Width of the third band of the optical superlattice 3 cos 4x − 4 cos 6x − 8 cos 8x

An atom on the infinite line has H = −d²/dx² + V with V = 3 cos 4x − 4 cos 6x − 8 cos 8x, of period π, in recoil units. Bound the width of band 3, counting the lowest as 1.

Bounds are rounded outwards (lower ones down, upper ones up). Percentages, and bounds on the width for this V, come from the printed numbers.

V is even, so by Floquet theory gap n lies between the levels aₙ and bₙ that grow out of cos nx and sin nx. Band 3 runs from max(a₂, b₂) to min(a₃, b₃), and bounding all four as below shows that these are a₂ and a₃. Subdividing the period proves V ≥ v = −11.6, against −15 from the amplitudes alone.

a₂ is the second level among 1, cos 2x, cos 4x, …, where
V × 1 = 3 cos 4x − 4 cos 6x − 8 cos 8x
V cos 2x = 1.5 cos 2x − 2 cos 4x − 2.5 cos 6x − 2 cos 8x − 4 cos 10x
V cos 4x = 1.5 − 2 cos 2x − 4 cos 4x + 1.5 cos 8x − 2 cos 10x − 4 cos 12x
V cos 6x = −2 − 2.5 cos 2x + 1.5 cos 10x − 2 cos 12x − 4 cos 14x
V cos 8x = −4 − 2 cos 2x + 1.5 cos 4x + 1.5 cos 12x − 2 cos 14x − 4 cos 16x
Twice the mean of f(H − E)g, for f and g up to cos 8x, is the matrix

  [−2E, 0, 3, −4, −8]
  [0, 5.5 − E, −2, −2.5, −2]
  [3, −2, 12 − E, 0, 1.5]
  [−4, −2.5, 0, 36 − E, 0]
  [−8, −2, 1.5, 0, 64 − E]

At E = 4.72 its pivots in Gaussian elimination (exact in sign) are −9.44, 0.780, 3.11, 5.96 and −7.43. As two are negative, min–max gives a₂ < 4.72. On the omitted waves H − E ≥ q² + v − E, where q ≥ 10 is the wave number. So the Schur complement is at least the matrix minus Σ uuᵀ/(q² + v − E), with u each wave's column of couplings. For the lower bound take E = 4.48:

omitted | u | denominator
cos 10x | (0, −4, −2, 1.5, 0) | 100 − 11.6 − 4.48 = 83.92
cos 12x | (0, 0, −4, −2, 1.5) | 144 − 11.6 − 4.48 = 127.92
cos 14x | (0, 0, 0, −4, −2) | 196 − 11.6 − 4.48 = 179.92
cos 16x | (0, 0, 0, 0, −4) | 256 − 11.6 − 4.48 = 239.92

The entries that change are
(2, 2): 1.02 − 16/83.92 ≈ 0.82934
(2, 3): −2 − 8/83.92 ≈ −2.09533
(2, 4): −2.5 + 6/83.92 ≈ −2.42850
(3, 3): 7.52 − 4/83.92 − 16/127.92 ≈ 7.34726
(3, 4): 0 + 3/83.92 − 8/127.92 ≈ −0.02679
(3, 5): 1.5 + 6/127.92 ≈ 1.54690
(4, 4): 31.52 − 2.25/83.92 − 4/127.92 − 16/179.92 ≈ 31.37299
(4, 5): 0 + 3/127.92 − 8/179.92 ≈ −0.02101
(5, 5): 59.52 − 2.25/127.92 − 4/179.92 − 16/239.92 ≈ 59.41349

The pivots become −8.96, 0.829, 3.06, 7.64 and 9.26. As only one is negative, a₂ ≥ 4.48.

a₃ is the second level among cos x, cos 3x, cos 5x, …, where
V cos x = 1.5 cos 3x − 0.5 cos 5x − 6 cos 7x − 4 cos 9x
V cos 3x = 1.5 cos x − 2 cos 3x − 4 cos 5x + 1.5 cos 7x − 2 cos 9x − 4 cos 11x
V cos 5x = −0.5 cos x − 4 cos 3x + 1.5 cos 9x − 2 cos 11x − 4 cos 13x
V cos 7x = −6 cos x + 1.5 cos 3x + 1.5 cos 11x − 2 cos 13x − 4 cos 15x
V cos 9x = −4 cos x − 2 cos 3x + 1.5 cos 5x + 1.5 cos 13x − 2 cos 15x − 4 cos 17x
Up to cos 9x the matrix is

  [1 − E, 1.5, −0.5, −6, −4]
  [1.5, 7 − E, −4, 1.5, −2]
  [−0.5, −4, 25 − E, 0, 1.5]
  [−6, 1.5, 0, 49 − E, 0]
  [−4, −2, 1.5, 0, 81 − E]

At E = 6.41 its pivots are −5.41, 1.01, 1.61, 49.2 and −6.43. As two are negative, a₃ < 6.41. For the lower bound take E = 6.22:

omitted | u | denominator
cos 11x | (0, −4, −2, 1.5, 0) | 121 − 11.6 − 6.22 = 103.18
cos 13x | (0, 0, −4, −2, 1.5) | 169 − 11.6 − 6.22 = 151.18
cos 15x | (0, 0, 0, −4, −2) | 225 − 11.6 − 6.22 = 207.18
cos 17x | (0, 0, 0, 0, −4) | 289 − 11.6 − 6.22 = 271.18

The entries that change are
(2, 2): 0.78 − 16/103.18 ≈ 0.624931
(2, 3): −4 − 8/103.18 ≈ −4.077534
(2, 4): 1.5 + 6/103.18 ≈ 1.558151
(3, 3): 18.78 − 4/103.18 − 16/151.18 ≈ 18.635399
(3, 4): 0 + 3/103.18 − 8/151.18 ≈ −0.023842
(3, 5): 1.5 + 6/151.18 ≈ 1.539688
(4, 4): 42.78 − 2.25/103.18 − 4/151.18 − 16/207.18 ≈ 42.654507
(4, 5): 0 + 3/151.18 − 8/207.18 ≈ −0.018770
(5, 5): 74.78 − 2.25/151.18 − 4/207.18 − 16/271.18 ≈ 74.686809

The pivots become −5.22, 1.06, 1.81, 49.5 and 5.22. As only one is negative, a₃ ≥ 6.22.

So 1.5 ≤ a₃ − a₂ ≤ 1.93. With other numbers of waves in each sector:

waves | a₂ | a₃ | uncertainty/width | time
2 | [2.9, 5.6] | [5.1, 7.4] | 289% | 7 ms
3 | [4.35, 5.00] | [6.21, 6.49] | 54% | 2 ms
4 | [4.47, 4.77] | [6.21, 6.49] | 34% | 7 ms
5 | [4.48, 4.72] | [6.22, 6.41] | 25% | 7 ms
6 | [4.515, 4.527] | [6.2435, 6.2479] | 0.95% | 7 ms
7 | [4.51603, 4.51683] | [6.24384, 6.24407] | 0.060% | 8 ms
8 | [4.51606, 4.51635] | [6.24384, 6.24407] | 0.030% | 3 ms
9 | [4.51607, 4.51620] | [6.243848, 6.243922] | 0.012% | 11 ms
10 | [4.5160798, 4.5160832] | [6.24385089, 6.24385172] | 0.00024% | 8 ms

The width therefore lies in [1.72776769, 1.72777192], about 35% of the free value 9 − 4.

A band's Wannier function is centred on x = 0 if its two edges have the same parity, and on π/2 otherwise (Kohn, Zak). Certified with up to 24 waves, and rounded outwards:

band | bottom | top | centre
1 | a₀ ≥ −1.103 | a₁ ≤ −0.297 | 0
2 | b₁ ≥ −0.265 | b₂ ≤ 1.174 | 0
3 | a₂ ≥ 4.516 | a₃ ≤ 6.244 | 0
4 | b₃ ≥ 10.327 | a₄ ≤ 12.748 | π/2
5 | b₄ ≥ 19.964 | a₅ ≤ 25.678 | π/2

Changing one amplitude:

amplitude of cos 8x | width of band 3
8 | [2.07, 2.08]
0 | [2.22, 2.23]
−4 | [2.04, 2.05]
−8 | [1.72, 1.73]
−16 | [1.00, 1.01]
−24 | [0.478, 0.479]